An electron and two charges in a hard spheroid

Let r₁ and r₂ be the distances from z = −2 and z = 2 on the axis. An electron is kept to r₁ + r₂ < 8, with ψ = 0 on the boundary and H = −½∇² + 1/r₁ − 2/r₂, in effective atomic units. Enclose E, the lowest level with L_z = 2, in the 3D continuum.

Bounds are rounded outwards (lower ones down, upper ones up), as are the least and greatest ratios before they are added. Gaps come from the printed numbers.

Removing the wall and the repulsion gives E ≥ −2/9.

With ξ, η = (r₁ ± r₂)/4 and ψ = (x + iy)² f(ξ)g(η), 2r₁r₂(H − ε)ψ/ψ = α(ξ) + β(η), where
  αf = (1 − ξ²)f″ − 6ξf′ − (8εξ² + 4ξ)f,
  βg = (η² − 1)g″ + 6ηg′ + (8εη² − 12η)g.
For positive f and g that vanish at the wall, min α + min β ≥ 0 proves E ≥ ε, and max α + max β ≤ 0 proves E ≤ ε, since (H − ε)ψ/ψ then has one sign (Barta). Put ξ = 1 + t in f and η = 1 − 2t in g, with derivatives in t from now on. When a quotient's numerator and denominator are expanded in t^j(1 − t)^(n − j), it is a weighted mean of the ratios of their coefficients.

At ε = 0.7:
  αf = −(2t + t²)f″ − (6 + 6t)f′ − (9.6 + 15.2t + 5.6t²)f, and a finite α needs f″(1) = −4f′(1),
  f = (1 − t)(4 − 4t + t²) = 4 − 8t + 5t² − t³,
  α = (9.6 − 6.4t + 4.8t² + 7.2t³ − 5.6t⁴)/(4 − 4t + t²),
  with ratios 9.6/4 ≈ 2.400, 32/12 ≈ 2.667, 43.2/13 ≈ 3.323, 36/6 ≈ 6.000, 9.6/1 ≈ 9.600.
  βg = −(t − t²)g″ − (3 − 6t)g′ − (6.4 − 1.6t − 22.4t²)g,
  g = 21 − 29t − 2t² + 17t³ − 6t⁴,
  β = (−47.4 + 61.2t + 153.8t² − 209.6t³ − 195.2t⁴ + 371.2t⁵ − 134.4t⁶)/(21 − 29t − 2t² + 17t³ − 6t⁴),
  with ratios −47.4/21 ≈ −2.257, −223.2/97 ≈ −2.301, −251.2/168 ≈ −1.495, 69.6/139 ≈ 0.501, −0.2/58 ≈ −0.003, −11.2/12 ≈ −0.933, −0.4/1 ≈ −0.400.
Since 2.40 − 2.31 > 0, E ≥ 0.7.

At ε = 1:
  αf = −(2t + t²)f″ − (6 + 6t)f′ − (12 + 20t + 8t²)f,
  f = (1 − t)(4 − 4t + t²) = 4 − 8t + 5t² − t³,
  α = (−16t + 12t² + 12t³ − 8t⁴)/(4 − 4t + t²),
  with ratios 0/4 ≈ 0.000, −16/12 ≈ −1.333, −36/13 ≈ −2.769, −12/6 ≈ −2.000, 0/1 ≈ 0.000.
  βg = −(t − t²)g″ − (3 − 6t)g′ − (4 + 8t − 32t²)g,
  g = 27 − 29t − 35t² + 64t³ − 30t⁴ + 4t⁵,
  β = (−21 + 6t − 214t² + 1352t³ − 2732t⁴ + 2472t⁵ − 992t⁶ + 128t⁷)/(27 − 29t − 35t² + 64t³ − 30t⁴ + 4t⁵),
  with ratios −21/27 ≈ −0.778, −141/160 ≈ −0.881, −619/358 ≈ −1.729, −363/399 ≈ −0.910, −79/241 ≈ −0.328, −103/80 ≈ −1.288, −17/14 ≈ −1.214, −1/1 ≈ −1.000.
Since 0.00 − 0.32 < 0, E ≤ 1.

Polynomials fitted to flatten α and β do better, and are checked exactly. Numerical solutions guide the fits and each ε. The ranges are taken at ε ≈ E, and gaps are relative to the rise 1.06 above the free level for charge 2. Degree 2 gave no enclosure.
degree | range of α | range of β | lower | upper | relative gap | seconds
3 | 0.43 | 1.5 | 0.77 | 1.04 | 0.25 | 0.2
4 | 0.42 | 0.21 | 0.813 | 0.861 | 0.045 | 0.1
6 | 0.0059 | 0.010 | 0.8331 | 0.8343 | 0.0011 | 0.1
8 | 1.3e-5 | 2.1e-4 | 0.833686 | 0.833702 | 1.5e-5 | 0.1
11 | 7.3e-8 | 1.2e-7 | 0.833693746 | 0.833693760 | 1.3e-8 | 0.1
α and β approach the separation constants 1.330 and −1.330 (uncertified).

Varying the wall's ξ:
wall's ξ | lower | upper
1.7 | 1.54238 | 1.54239
2 | 0.83369 | 0.83370
2.4 | 0.41306 | 0.41307
2.8 | 0.21371 | 0.21372